Ising model on the oblique lattice, with J₁, J₂, J₃, J₄ and h

The infinite oblique lattice consists of the integer points (x, y), with metric R² = 3x² + 2xy + 4y². Each site has a spin σ = ±1, and H = Σ J σᵢσⱼ − Σ h σᵢ, counting each pair once, with couplings labelled by symmetry class.

class | R² | example | pairs per site
1 | 3 | (0,0) to (1,0) | 1
2 | 4 | (0,0) to (0,1) | 1
3 | 5 | (1,0) to (0,1) | 1
4 | 9 | (0,0) to (1,1) | 1

Bound the ground-state energy per site, E₀, for (J₁, J₂, J₃, J₄, h) = (4, 2, −3, 2, 8), (3, 1, 1, −1, 5), (3, 1, 1, 1, 10), (3, 1, 1, 1, 1) and (−4, 1, −3, −2, 1).

With spatial averages M = ⟨σ⟩ and C = ⟨σᵢσⱼ⟩, the energy per site is E = J₁C₁ + J₂C₂ + J₃C₃ + J₄C₄ − hM. An inequality that holds in every state of a small cluster can be averaged over all the cluster's symmetry images. That makes it a linear constraint on these moments in any configuration, periodic or not. Below, a, b, c, … are the values on a cluster's sites, in order, and brackets give the classes of their pairs. Each step adds a constraint that the last optimum violates, and minimizes E again. The steps were picked from a wider search, with the final certificate known.

For (4, 2, −3, 2, 8), E = −8M + 4C₁ + 2C₂ − 3C₃ + 2C₄. Term by term, E ≥ −19 at the moments (M, C₁, C₂, C₃, C₄) = (1, −1, −1, 1, −1).
On the pair a (0,0), b (1,0) [in class 1], L₁ = ⟨(1−a)(1−b)⟩ = 1 − 2M + C₁ ≥ 0. It was −2 at the last optimum; now linear programming gives E ≥ −11 at (1, 1, −1, 1, −1).
On (0,0), (1,1) [in class 4], L₂ = ⟨(1−a)(1−b)⟩ = 1 − 2M + C₄ ≥ 0. It was −2, but (0, −1, −1, 1, −1) still reaches −11.
On the triangle a (0,0), b (1,0), c (1,1) [ab in class 1; bc in 2; ac in 4], ⟨(a+b+c)²⟩ = 3 + 2C₁ + 2C₂ + 2C₄ ≥ 1, as the sum is odd, so L₃ = 1 + C₁ + C₂ + C₄ ≥ 0. It was −2; now E ≥ −9 at (1/2, 0, −1, 1, 0).
On (0,0), (0,1) [in class 2], L₄ = ⟨(1−a)(1−b)⟩ = 1 − 2M + C₂ ≥ 0. It was −1; now E ≥ −25/3 at (1/3, −1/3, −1/3, 1, −1/3).
The certificate is E + 25/3 = (8/3)L₁ + (2/3)L₂ + (4/3)L₃ + (2/3)L₄ + 3(1 − C₃), in which no term is negative. From above, a search of periodic cells suggests σ = −1 only where x + y ≡ 0 mod 3 (3-site cell). Per cell 2 of 3, 2 of 3, 0 of 3 and 2 of 3 pairs are antiparallel, which matches the optimum, so E₀ = −25/3.
Relative to the ordering energy (a uniformly random configuration’s energy minus this one’s), 25/3, the gap went 128%, 32%, 32%, 8.0%, 0, and dropping one constraint reopens it to 32% (L₁), 8.0% (L₂), 32% (L₃) or 8.0% (L₄). For general couplings the multipliers are (4J₁ − 2J₂ − 2J₄ + h)/6 on L₁, (4J₄ + h − 2J₁ − 2J₂)/6 on L₂, (2J₁ + 2J₂ + 2J₄ − h)/6 on L₃, (4J₂ + h − 2J₁ − 2J₄)/6 on L₄ and −J₃ on (1 − C₃). Varying h alone, the proof holds for 4 ≤ h ≤ 16. Below 4 the structure is beaten by σ = −1 only where x + y ≡ 0 mod 2 (2-site cell), with moments (0, −1, −1, 1, 1). Above 16 it is beaten by σ = +1 everywhere, with moments (1, 1, 1, 1, 1).

For (3, 1, 1, −1, 5), E = −5M + 3C₁ + C₂ + C₃ − C₄. With L₁ to L₄, E ≥ −6 at (0, −1, −1, −1, 1).
On (0,0), (1,0), (0,1) [ab in 1; ac in 2; bc in 3], (a+b+c)² ≥ 1 gives L₅ = 1 + C₁ + C₂ + C₃ ≥ 0. It was −2; now E ≥ −9/2 at (1/2, 0, 0, −1, 1).
On (1,0), (0,1) [in class 3], L₆ = ⟨(1−a)(1−b)⟩ = 1 − 2M + C₃ ≥ 0. It was −1; now E ≥ −13/3 at (1/3, −1/3, −1/3, −1/3, 1).
The certificate is E + 13/3 = (13/6)L₁ + (1/6)L₄ + (5/6)L₅ + (1/6)L₆ + (1 − C₄). Take σ = −1 only where x − y ≡ 0 mod 3 (3-site cell). Per cell 2 of 3, 2 of 3, 2 of 3 and 0 of 3 pairs are antiparallel, which matches the optimum, so E₀ = −13/3.
Relative to the ordering energy, 13/3, the gap went 38%, 3.8%, 0, and dropping one constraint reopens it to 62% (L₁), 3.8% (L₄), 38% (L₅) or 3.8% (L₆). As C₁ = −1/3 + (2/3)L₁ − (1/3)L₄ + (1/3)L₅ − (1/3)L₆, any configuration within ε of E₀ has −1/3 − 2ε ≤ C₁ ≤ −1/3 + (2/5)ε.

For (3, 1, 1, 1, 10), E = −10M + 3C₁ + C₂ + C₃ + C₄. With L₁ to L₆, E ≥ −16/3 at (1/3, −1/3, −1/3, −1/3, −1/3).
On the parallelogram a (0,0), b (1,0), c (0,1), d (1,1) [ab, cd in 1; ac, bd in 2; bc in 3; ad in 4], ⟨(a+b+c+d−1)²⟩ = 5 − 8M + 4C₁ + 4C₂ + 2C₃ + 2C₄ ≥ 1, so L₇ = 2 − 4M + 2C₁ + 2C₂ + C₃ + C₄ ≥ 0. It was −4/3; now E ≥ −5 at (1/2, 0, 0, 0, 0).
The certificate is E + 5 = (5/2)L₁ + (3/4)L₂ + (1/2)L₄ + (3/4)L₆ + (1/4)L₇. Take σ = −1 only where 2x + y ≡ 0 mod 4 (4-site cell). Per cell 2 of 4, 2 of 4, 2 of 4 and 2 of 4 pairs are antiparallel, which matches the optimum, so E₀ = −5.
Relative to the ordering energy, 5, the gap went 6.7%, 0, and dropping one constraint reopens it to 100% (L₁), 20% (L₂), 20% (L₄), 20% (L₆) or 6.7% (L₇). For general couplings the multipliers are (2J₁ − 2J₂ − 2J₃ − 2J₄ + h)/4 on L₁, (6J₄ + h − 2J₁ − 2J₂ − 2J₃)/8 on L₂, (2J₂ + h − 2J₁ − 2J₃ − 2J₄)/4 on L₄, (6J₃ + h − 2J₁ − 2J₂ − 2J₄)/8 on L₆ and (2J₁ + 2J₂ + 2J₃ + 2J₄ − h)/8 on L₇. Varying h alone, the proof holds for 8 ≤ h ≤ 12. Below 8 the structure is beaten by σ = −1 only where x ≡ 0 mod 2 (2-site cell), with moments (0, −1, 1, −1, −1). Above 12 it is beaten by σ = +1 everywhere, with moments (1, 1, 1, 1, 1).

For (3, 1, 1, 1, 1), E = −M + 3C₁ + C₂ + C₃ + C₄. With L₁ to L₇, E ≥ −4 at (0, −1, 1, −1, −1).
The certificate is E + 4 = (1/2)L₃ + (1/4)L₇ + 2(1 + C₁) + (3/4)(1 + C₃) + (1/4)(1 + C₄). Take σ = −1 only where x ≡ 0 mod 2 (2-site cell). Per cell 2 of 2, 0 of 2, 2 of 2 and 2 of 2 pairs are antiparallel, which matches the optimum, so E₀ = −4.
The simpler choice of σ = +1 everywhere has moments (1, 1, 1, 1, 1), so the certificate's nonzero terms are L₃ = 4, L₇ = 4, 1 + C₁ = 2, 1 + C₃ = 2 and 1 + C₄ = 2, and it lies (1/2)·4 + (1/4)·4 + 2·2 + (3/4)·2 + (1/4)·2 = 9 above the lower bound.

For (−4, 1, −3, −2, 1), E = −M − 4C₁ + C₂ − 3C₃ − 2C₄. With L₁ to L₇, E ≥ −10 at (0, 1, −1, 1, 1).
On the sites of L₅, (a−b+c)² ≥ 1 gives L₈ = 1 − C₁ + C₂ − C₃ ≥ 0. It was −2; now E ≥ −9 at (1, 1, 1, 1, 1).
The certificate is E + 9 = (1/2)L₄ + (1/2)L₈ + (7/2)(1 − C₁) + (5/2)(1 − C₃) + 2(1 − C₄). Take σ = +1 everywhere. Per cell 0 of 1, 0 of 1, 0 of 1 and 0 of 1 pairs are antiparallel, which matches the optimum, so E₀ = −9.
Relative to the ordering energy, 9, the gap went 11%, 0, and dropping one constraint reopens it to 11% (L₈). Dropping just L₄ costs nothing. As C₂ = 1 + L₈ − (1 − C₁) − (1 − C₃), and C₂ ≤ 1 always, any configuration within ε of E₀ has 1 − (2/5)ε ≤ C₂ ≤ 1.

The searches whose results were kept took 0.2 s.